H₆⁵⁺ as a stretched octahedron: a lower bound from the local energy of a combination of Slater functions

An electron moves around these fixed nuclei, with positions (x, y, z) in bohr:
  1: charge 1 at (0.99, 0, 0)
  2: charge 1 at (0, 0.99, 0)
  3: charge 1 at (−0.99, 0, 0)
  4: charge 1 at (0, −0.99, 0)
  5: charge 1 at (0, 0, 1.54)
  6: charge 1 at (0, 0, −1.54)
E is the ground-state energy. In atomic units, without the constant repulsion between the nuclei, H = −∇²/2 + V, where V is the sum over the nuclei of −(charge)/(distance from the nucleus). Write Δ for ∇².
A variational calculation with many Gaussians gives E ≈ −3.9751 (computed). The task is to prove a lower bound without a basis set.

Terms that are alike share a coefficient, and are written as sums:
  Σ is over all the nuclei
  Σ_A is over nuclei 1, 2, 3 and 4
  Σ_B is over nuclei 5 and 6
  Σ_K is over the pairs (1, 2), (1, 4), (2, 3) and (3, 4), 1.4 apart
  Σ_L is over the pairs (1, 5), (1, 6), (2, 5), (2, 6), (3, 5), (3, 6), (4, 5) and (4, 6), 1.8 apart
  Σ_M is over the pairs (1, 3) and (2, 4), 2.0 apart
  Σ_U is over the triples (1, 2, 5), (1, 2, 6), (1, 4, 5), (1, 4, 6), (2, 3, 5), (2, 3, 6), (3, 4, 5) and (3, 4, 6)
Inside a sum, a, b and d are the electron's distances from the first, second and third nucleus. So |∇a| = 1 and Δa = 2/a, and c = ∇a·∇b is the cosine of the angle between the directions to the two nuclei. Also r² = x² + y² + z².

For a positive function P, which may have cusps but no kink across a surface, the local energy of φ = P is
  W = Hφ/φ = V − ΔP/(2P).
For any state ψ, integration by parts gives ⟨ψ|H − W|ψ⟩ = ∫|∇ψ − ψ∇φ/φ|²/2 ≥ 0, so E ≥ inf W (Barta's inequality). If P is a linear combination of fixed functions, W ≥ a given bound is one linear constraint on the coefficients for each point, so the best bound comes from linear programs, and needs no integrals. Only a few constraints are active. Adding a multiple of f to P changes W at the rate ((V − W)f − Δf/2)/P. The sum of these rates, weighted by the active constraints' Lagrange multipliers, is the rate at which the best bound starts to change, so it gives the coefficient's sign. The exception is an f that outgrows P far away, as a negative coefficient would then make P negative. Limits are for ε → 0⁺. Where W diverges, the constraint is that its leading coefficient is not negative, and the rates are those of that coefficient. The rates use the printed coefficients. Multipliers and optimized values are only computed. The multipliers add up to 1, apart from those where W diverges, and negligible ones are left out. “Proved” means that P > 0 and W ≥ the bound were verified for all configurations by interval arithmetic on boxes, with 1/r as a coordinate far away, and with each pole bounded through its coefficient. Proved bounds are rounded down, and the gaps and their percentages come from the bounds and E as printed.

Far away, W tends to −k²/2 if P falls off as exp(−kr), so the bound can only approach E if k ≤ √(−2E) ≈ 2.82. Start with equal orbitals on all the nuclei, P = Σ(exp(−2.7a)). At a nucleus, W has a pole with coefficient 2.7/P minus the charge. For one nucleus of each kind:
  nucleus 1: P ≈ 1.065, coefficient 1.535
  nucleus 5: P ≈ 1.029, coefficient 1.624
No pole is negative, and E ≥ −6.4 is proved, which leaves a gap of 2.4 to the computed E. W is lowest at (0, 0, 0), 0.99 from nuclei 1, 2, 3 and 4, which is constraint (1).

Each new term comes from a scan of simple ones, with exponents and constants sized from the variational calculation. Every candidate in turn is added, with all the coefficients roughly optimized, and is set aside if that fails or makes them very large. One of the rest is picked by how close its bound comes to the computed E, with a penalty for a long formula. The other candidates shown are sampled afterwards, favouring those that gain, but leaving out any that beat it or nearly tie. Pairs of the candidates shown are tried too, though some may be skipped. A pair is kept only if it looks clearly better than those tried that include the term picked and have no tiny coefficient. The search also tries dropping a term that it added earlier. These tries are reported only when they are adopted.

Round 1. About 90 candidates are tried for a term βf, including these:
  f = Σ_M((a − b) exp(−2.7a) + (b − a) exp(−2.7b)), Δf = Σ_M((2/a − 5.4(a − b)/a − 2/b + 5.4(c − 1) + 7.29(a − b)) exp(−2.7a) + (−2/a + 2/b − 5.4(b − a)/b + 5.4(c − 1) + 7.29(b − a)) exp(−2.7b)).
  f = exp(−2.7√(3 + r²)), Δf = (7.29r²/(3 + r²) + 2.7r²/((3 + r²)√(3 + r²)) − 8.1/√(3 + r²)) exp(−2.7√(3 + r²)).
  f = Σ_M(b² exp(−2.7a) + a² exp(−2.7b)), Δf = Σ_M((6 − 5.4b²/a + 7.29b² − 10.8bc) exp(−2.7a) + (6 − 5.4a²/b + 7.29a² − 10.8ac) exp(−2.7b)). It outgrows P far away, so β ≥ 0.
  f = Σ_A(a² exp(−4a)), Δf = Σ_A((6 − 24a + 16a²) exp(−4a)).
  f = Σ_K((a − b) exp(−2.7a) + (b − a) exp(−2.7b)), Δf = Σ_K((2/a − 5.4(a − b)/a − 2/b + 5.4(c − 1) + 7.29(a − b)) exp(−2.7a) + (−2/a + 2/b − 5.4(b − a)/b + 5.4(c − 1) + 7.29(b − a)) exp(−2.7b)).
With all the coefficients optimized again:
  f | rate at (1) | best β | bound
  Σ_M((a − b) exp(−2.7a) + (b − a) exp(−2.7b)) | 4.9 | 0.37 | −5.19
  exp(−2.7√(3 + r²)) | 0.10 | 130 | −4.31
  Σ_M(b² exp(−2.7a) + a² exp(−2.7b)) | −7.4 | no gain (meaning under about 1% of what is left to gain)
  Σ_A(a² exp(−4a)) | 0.50 | 6.6 | −5.51
  Σ_K((a − b) exp(−2.7a) + (b − a) exp(−2.7b)) | 4.9 | 0.24 | −5.50
Keep exp(−2.7√(3 + r²)), so that P = Σ(exp(−2.7a)) + β exp(−2.7√(3 + r²)).
With β = 130, E ≥ −4.32 is proved, which leaves a gap of 0.34.
At the optimum, the active constraint is:
  (1) (0.3, 0.67, 0), 0.44 from nucleus 2: multiplier 1

Round 2. About 90 candidates are tried for a term γf, including these:
  f = Σ_K((a² − b²) exp(−4a) + (b² − a²) exp(−4b)), Δf = Σ_K((−24a + 8b²/a + 16a² − 16b² + 16bc) exp(−4a) + (8a²/b − 24b − 16a² + 16ac + 16b²) exp(−4b)).
  f = Σ_K(exp(−5a − 5b)), Δf = Σ_K((−10/a − 10/b + 50 + 50c) exp(−5a − 5b)).
  f = Σ_B(a³ exp(−2.7a)), Δf = Σ_B((12a − 21.6a² + 7.29a³) exp(−2.7a)). It outgrows P far away, so γ ≥ 0.
  f = Σ_A(exp(−2.7a)), Δf = Σ_A((7.29 − 5.4/a) exp(−2.7a)).
  f = Σ_M((a − b) exp(−2.7a) + (b − a) exp(−2.7b)).
With all the coefficients optimized again:
  f | rate at (1) | best γ | bound
  Σ_K((a² − b²) exp(−4a) + (b² − a²) exp(−4b)) | 2.1 | 0.079 | −4.29
  Σ_K(exp(−5a − 5b)) | 0.0099 | 9.3 | −4.30
  Σ_B(a³ exp(−2.7a)) | −0.067 | no gain
  Σ_A(exp(−2.7a)) | 0.039 | no gain
  Σ_M((a − b) exp(−2.7a) + (b − a) exp(−2.7b)) | 0.63 | 0.23 | −4.25
Keep Σ_M((a − b) exp(−2.7a) + (b − a) exp(−2.7b)), so that P = Σ(exp(−2.7a)) + β exp(−2.7√(3 + r²)) + γ Σ_M((a − b) exp(−2.7a) + (b − a) exp(−2.7b)).
With γ = 0.23 and β = 110, E ≥ −4.26 is proved, which leaves a gap of 0.28.

Round 3. About 90 candidates are tried for a term δf, including these:
  f = Σ_L(exp(−2.7a − 1.35b)), Δf = Σ_L((−5.4/a − 2.7/b + 1.8225(5 + 4c)) exp(−2.7a − 1.35b)).
  f = Σ_U((a + b + d) exp(−0.9a − 0.9b − 0.9d)). It outgrows P far away, so δ ≥ 0.
  f = Σ_M(b exp(−2.7a) + a exp(−2.7b)), Δf = Σ_M((2/b − 5.4b/a + 7.29b − 5.4c) exp(−2.7a) + (2/a − 5.4a/b + 7.29a − 5.4c) exp(−2.7b)). It outgrows P far away, so δ ≥ 0.
  f = Σ_B(exp(−4a)), Δf = Σ_B((16 − 8/a) exp(−4a)).
  f = exp(−2.7√(1 + r²)), Δf = (7.29r²/(1 + r²) + 2.7r²/((1 + r²)√(1 + r²)) − 8.1/√(1 + r²)) exp(−2.7√(1 + r²)).
  f = Σ_K(exp(−2.7b)/(3 + a) + exp(−2.7a)/(3 + b)), Δf = Σ_K((−5.4/(a(3 + b)) + 7.29/(3 + b) − 2/(b(3 + b)²) + 5.4c/(3 + b)² + 2/(3 + b)³) exp(−2.7a) + (−5.4/(b(3 + a)) + 7.29/(3 + a) − 2/(a(3 + a)²) + 5.4c/(3 + a)² + 2/(3 + a)³) exp(−2.7b)).
With all the coefficients optimized again:
  f | best δ | bound
  Σ_L(exp(−2.7a − 1.35b)) | 0.64 | −4.220
  Σ_U((a + b + d) exp(−0.9a − 0.9b − 0.9d)) | 0.33 | −4.159
  Σ_M(b exp(−2.7a) + a exp(−2.7b)) | no gain
  Σ_B(exp(−4a)) | −0.50 | −4.154
  exp(−2.7√(1 + r²)) | −6.3 | −4.194
  Σ_K(exp(−2.7b)/(3 + a) + exp(−2.7a)/(3 + b)) | −0.22 | −4.247
Keep Σ_B(exp(−4a)), so that P = Σ(exp(−2.7a)) + β exp(−2.7√(3 + r²)) + γ Σ_M((a − b) exp(−2.7a) + (b − a) exp(−2.7b)) + δ Σ_B(exp(−4a)).
With δ = −0.5, γ = 0.23 and β = 80, E ≥ −4.159 is proved, which leaves a gap of 0.18.
At the optimum, the active constraints are:
  (1) (0.53, 0.84, 0), 0.55 from nucleus 2: multiplier 0.79
  (2) (0, 1.53, 0), 0.54 from nucleus 2: multiplier 0.21
  (3) (ε, 0, 1.54), on nucleus 5: the coefficient of 1/ε in W, multiplier 0.0029

Round 4. So far k = 2.7. Try other values in P = Σ(exp(−ka)) + β exp(−k√(3 + r²)) + γ Σ_M((a − b) exp(−ka) + (b − a) exp(−kb)) + δ Σ_B(exp(−4a)), optimizing the coefficients for each:
  k = 2: −4.368
  k = 2.2: −4.239
  k = 2.4: set aside (meaning that the optimization failed, or made a coefficient far larger)
  k = 2.6: set aside
  k = 2.7: −4.154
  k = 2.8: set aside
So k stays at 2.7.

Round 5. About 80 candidates are tried for a term ηf, including these:
  f = Σ_L(exp(−2.7a)/(1 + b)), Δf = Σ_L((−5.4/(a(1 + b)) + 7.29/(1 + b) − 2/(b(1 + b)²) + 5.4c/(1 + b)² + 2/(1 + b)³) exp(−2.7a)).
  f = Σ_K((a + b) exp(−1.35a − 1.35b)), Δf = Σ_K((2/a − 2.7(a + b)/a + 2/b − 2.7(a + b)/b − 5.4(1 + c) + 3.645(1 + c)(a + b)) exp(−1.35a − 1.35b)). It outgrows P far away, so η ≥ 0.
  f = Σ_K(exp(−2.7b)/(1 + a) + exp(−2.7a)/(1 + b)), Δf = Σ_K((−5.4/(a(1 + b)) + 7.29/(1 + b) − 2/(b(1 + b)²) + 5.4c/(1 + b)² + 2/(1 + b)³) exp(−2.7a) + (−5.4/(b(1 + a)) + 7.29/(1 + a) − 2/(a(1 + a)²) + 5.4c/(1 + a)² + 2/(1 + a)³) exp(−2.7b)).
  f = Σ_B(exp(−2.7a)/(3 + a)), Δf = Σ_B((−5.4/(a(3 + a)) + 7.29/(3 + a) − 2/(a(3 + a)²) + 5.4/(3 + a)² + 2/(3 + a)³) exp(−2.7a)).
  f = Σ_A(a exp(−2.7a)), Δf = Σ_A((2/a − 10.8 + 7.29a) exp(−2.7a)). It outgrows P far away, so η ≥ 0.
  f = Σ_L(exp(−1.35a − 1.35b)), Δf = Σ_L((−2.7/a − 2.7/b + 3.645(1 + c)) exp(−1.35a − 1.35b)).
With all the coefficients optimized again:
  f | rates at (1), (2), (3) | weighted sum | best η | bound
  Σ_L(exp(−2.7a)/(1 + b)) | −0.15, 0.24, −0.012 | −0.068 | −0.13 | −4.147
  Σ_K((a + b) exp(−1.35a − 1.35b)) | 0.22, 0.45, −0.16 | 0.27 | no gain
  Σ_K(exp(−2.7b)/(1 + a) + exp(−2.7a)/(1 + b)) | 0.10, 0.13, −0.030 | 0.11 | no gain
  Σ_B(exp(−2.7a)/(3 + a)) | −0.017, −0.011, 0.98 | −0.013 | no gain
  Σ_A(a exp(−2.7a)) | 0.32, 1.0, −0.079 | 0.46 | no gain
  Σ_L(exp(−1.35a − 1.35b)) | −0.16, −0.14, 0.15 | −0.16 | no gain
Keep Σ_L(exp(−2.7a)/(1 + b)), so that P = Σ(exp(−2.7a)) + β exp(−2.7√(3 + r²)) + γ Σ_M((a − b) exp(−2.7a) + (b − a) exp(−2.7b)) + δ Σ_B(exp(−4a)) + η Σ_L(exp(−2.7a)/(1 + b)).
With η = −0.1, δ = −0.5, γ = 0.22 and β = 80, E ≥ −4.152 is proved, which leaves a gap of 0.18.
At the optimum, the active constraints are:
  (1) (0.85, 0.48, 0), 0.50 from nucleus 1: multiplier 0.55
  (2) (0.6, 0, 1), 0.81 from nucleus 5: multiplier 0.23
  (3) (0, 1, 0.5), 0.50 from nucleus 2: multiplier 0.12
  (4) (1.5, 0, 0), 0.51 from nucleus 1: multiplier 0.1
  (5) (ε, 0, 1.54), on nucleus 5: the coefficient of 1/ε in W, multiplier 0.017

Round 6. About 80 candidates are tried for a term ζf, including these:
  f = exp(−4√(1 + r²)), Δf = (16r²/(1 + r²) + 4r²/((1 + r²)√(1 + r²)) − 12/√(1 + r²)) exp(−4√(1 + r²)).
  f = Σ_B(a exp(−2.7a)), Δf = Σ_B((2/a − 10.8 + 7.29a) exp(−2.7a)). It outgrows P far away, so ζ ≥ 0.
  f = Σ_L(b² exp(−2.7a)), Δf = Σ_L((6 − 5.4b²/a + 7.29b² − 10.8bc) exp(−2.7a)). It outgrows P far away, so ζ ≥ 0.
  f = Σ_B(a exp(−4a)), Δf = Σ_B((2/a − 16 + 16a) exp(−4a)).
With all the coefficients optimized again:
  f | rates at (1), (2), (3), (4), (5) | weighted sum | best ζ | bound
  exp(−4√(1 + r²)) | −0.0083, −0.0080, −0.0096, −0.0076, −0.00098 | −0.0083 | −5.3 | −4.101
  Σ_B(a exp(−2.7a)) | −0.088, 0.24, −0.090, −0.067, −1.5 | −0.036 | no gain
  Σ_L(b² exp(−2.7a)) | −1.6, −2.1, 2.0, 18, −0.41 | 0.67 | 0.0067 | −4.144
  Σ_B(a exp(−4a)) | −0.020, 0.0078, −0.035, −0.012, −1.5 | −0.040 | −0.063 | −4.144
Keep exp(−4√(1 + r²)), so that P = Σ(exp(−2.7a)) + β exp(−2.7√(3 + r²)) + γ Σ_M((a − b) exp(−2.7a) + (b − a) exp(−2.7b)) + δ Σ_B(exp(−4a)) + η Σ_L(exp(−2.7a)/(1 + b)) + ζ exp(−4√(1 + r²)).
With ζ = −5.3, η = −0.19, δ = −0.5, γ = 0.215 and β = 73, E ≥ −4.104 is proved, which leaves a gap of 0.13.

In all, P = Σ(exp(−2.7a)) + 73 exp(−2.7√(3 + r²)) + 0.215 Σ_M((a − b) exp(−2.7a) + (b − a) exp(−2.7b)) − 0.5 Σ_B(exp(−4a)) − 0.19 Σ_L(exp(−2.7a)/(1 + b)) − 5.3 exp(−4√(1 + r²))
gives E ≥ −4.104. The gap is 3.2% of the binding energy, −E.